Local-energy lower bounds in the M = 0⁻ sector of charges −2, −1, +4 with masses 1, 3, 6 in a plane

Particles 1, 2 and 3 have charges −2, −1, +4 and masses 1, 3, 6, and move in a continuous plane, with 1/r potentials. With ħ = 1,
H = p₁²/2 + p₂²/6 + p₃²/12 − 8/r₁ − 4/r₂ + 2/r₁₂,
where r₁ and r₂ are measured from particle 3 and p₃ = −p₁ − p₂.
The M = 0⁻ sector has angular momentum 0 and odd parity under reflection. It has no s orbitals, so its continuum starts at E∞ = −12.19047619…, the 2p energy of the pair (1, 3), whose reduced mass is 6/7. Bound the bottom E₁ of its spectrum from below without knowing any higher level, with gaps relative to the binding energy B = E∞ − E₁.

Bounds and the final range are rounded outwards (lower ends down, upper ends up). Gaps come from the printed numbers.

Barta's inequality. Every function of the sector is A times a function of r₁, r₂, r₁₂, with A = x₁y₂ − y₁x₂. Take φ = N exp(−S) with N = A, which needn't be normalizable. Writing ψ = φf gives ⟨H⟩ = ∫ |φ|² Σᵢ|∇ᵢf|²/(2mᵢ) + ⟨Hφ/φ⟩, so E₁ is at least the infimum of the local energy Hφ/φ = V + Σᵢ(ΔᵢS − |∇ᵢS|² + 2∇ᵢS·∇ᵢN/N)/(2mᵢ), as the kinetic energy annihilates N. The poles of the potential V cancel if S's slope in each distance is exactly that pair's reduced mass times its attraction, divided by ½ (in a plane) plus the order of N's zero where that pair meets, here (6/7) × 8/1.5, 2 × 4/1.5 and −0.75 × 2/1.5. That gives S₀ = (32/7)r₁ + (16/3)r₂ − r₁₂ and, with θᵢ the angle at particle i,
Hφ/φ = −1258/63 + (32/7) cos θ₁ + (16/9) cos θ₂ − (256/63) cos θ₃.
This is least on a straight line, since a stationary triangle would need all three cosines' coefficients to share a strict sign. With particle 1, 2 or 3 in the middle it is −1690/63, −446/21 or −86/9, so E₁ ≥ −1690/63. Dropping the repulsion and p₃² gives −224/9, which is better. From above, 126 Hylleraas terms give E₁ ≤ −15.4160, which sets the scale B ≈ 3.226.

Cubic corrections. Take S = S₀ + P/(ℓ² + r₁² + r₂²) with ℓ = 1, where the cubic P leaves those slopes unchanged wherever two particles meet. Hφ/φ is concave in P, so the best P solves a convex problem. Its terms were dropped one at a time, always the one least missed on a sample of triangles. The table admits them in the reverse order, and gives the best bound so far:
term added | E₁ ≥ | gap/B
r₁₂² | −1690/63 | 3.5
r₂(r₁² − r₁₂²) | −23.32 | 2.5
r₁³ | −21.09 | 1.8
r₂³ | −20.63 | 1.6
r₁₂³ | −19.78 | 1.4
r₁(r₂² − r₁₂²) | −19.55 | 1.3
[r₁r₂(r₁ + r₂ − r₁₂) + r₁₂(r₁² + r₂²)/2] | −18.51 | 0.96
r₁₂(r₁² − r₂²) | −18.43 | 0.93
r₁² | −18.08 | 0.83
r₂² | −17.95 | 0.79
With all the terms, ℓ = 0.2 gives −18.5, ℓ = 0.5 gives −18.03 and ℓ = 4 gives −21.37.

Certificates. Clearing denominators turns Hφ/φ − E into a polynomial of degree 11, and its Bernstein coefficients are checked to be nonnegative on boxes of size and shape that cover all triangles, however large. With P's coefficients rounded, which can cost a little,
P = 0.66r₁₂² − r₂(r₁² − r₁₂²) proves E₁ ≥ −23.38;
P = 1.6r₁₂² − 1.1r₁³ − 1.9r₂³ − 0.46r₁₂³ − 0.92r₂(r₁² − r₁₂²) proves E₁ ≥ −19.85;
P = 0.804r₁² + 1.33r₁₂² − 2.66r₁³ − 3.46r₂³ − 1.11r₁₂³ − 1.6r₁(r₂² − r₁₂²) − 1.04r₂(r₁² − r₁₂²) − 1.01r₁₂(r₁² − r₂²) + 1.82[r₁r₂(r₁ + r₂ − r₁₂) + r₁₂(r₁² + r₂²)/2] proves E₁ ≥ −18.1. On a few triangles, the local energy of S₀ compares as follows with that for the last P, whose three parts use the unrounded slopes:
r₁, r₂, r₁₂ | Hφ/φ for S₀ | S's three slopes | V | terms linear in S | quadratic term | Hφ/φ
0.3, 0.6, 0.3 | −26.8 | 4.63, 3.51, 0.0450 | −26.67 | 32.15 | −18.12 | −12.64
0.3, 0.6, 0.6 | −18.3 | 4.53, 3.75, 0.432 | −30.0 | 31.1 | −17.3 | −16.2
0.3, 1.5, 1.2 | −26.8 | 4.78, 1.90, 1.03 | −27.67 | 30.50 | −12.16 | −9.33
0.6, 0.3, 0.3 | −21.2 | 3.50, 5.05, −0.262 | −20.000 | 19.612 | −16.055 | −16.443
0.6, 3, 3 | −18.2 | 4.97, 2.08, 0.589 | −14.0 | 15.0 | −16.6 | −15.6
1.2, 1.5, 0.3 | −26.8 | 4.40, 2.67, −0.257 | −2.7 | 6.8 | −16.0 | −11.9
1.5, 0.6, 1.2 | −18.9 | 1.73, 5.52, 0.242 | −10.3 | 8.4 | −10.7 | −12.6
1.8, 2.4, 3 | −15.8 | 3.58, 3.16, 0.314 | −5.4 | 3.2 | −11.0 | −13.2

What holds the cubic bound down at ℓ = 1. The dual optimum (uncertified) is a distribution over the triangles where Hφ/φ is least. Each row merges nearby triangles and shows the heaviest:
weight | r₁, r₂, r₁₂
57% | 0.477, 0.611, 0.878
17% | 0.217, 0.217, ≈ 0 (flat)
14% | 0.491, 0.074, 0.417 (flat)
5% | infinitely large, as 1.00 : 1.00 : ≈ 0 (flat)
5% | infinitely large, as ≈ 0 : 1.00 : 1.00 (flat)
2% | ≈ 0, 0.453, 0.453 (flat)
< 1% | all others

Higher degrees. Take S = S₀ + P/(ℓ² + r₁² + r₂²)ⁿ, with P of degree 2n + 1 and ℓ from a coarse scan:
n | coefficients | ℓ | E₁ ≥ | gap/B | seconds
1 | 10 | 1 | −17.95 | 0.79 | 0.8
2 | 40 | 0.7 | −15.755 | 0.11 | 4
3 | 98 | 0.5 | −15.4636 | 0.015 | 40
So −15.4636 ≤ E₁ ≤ −15.4160. The binding energy lies between 3.2255 and 3.2732.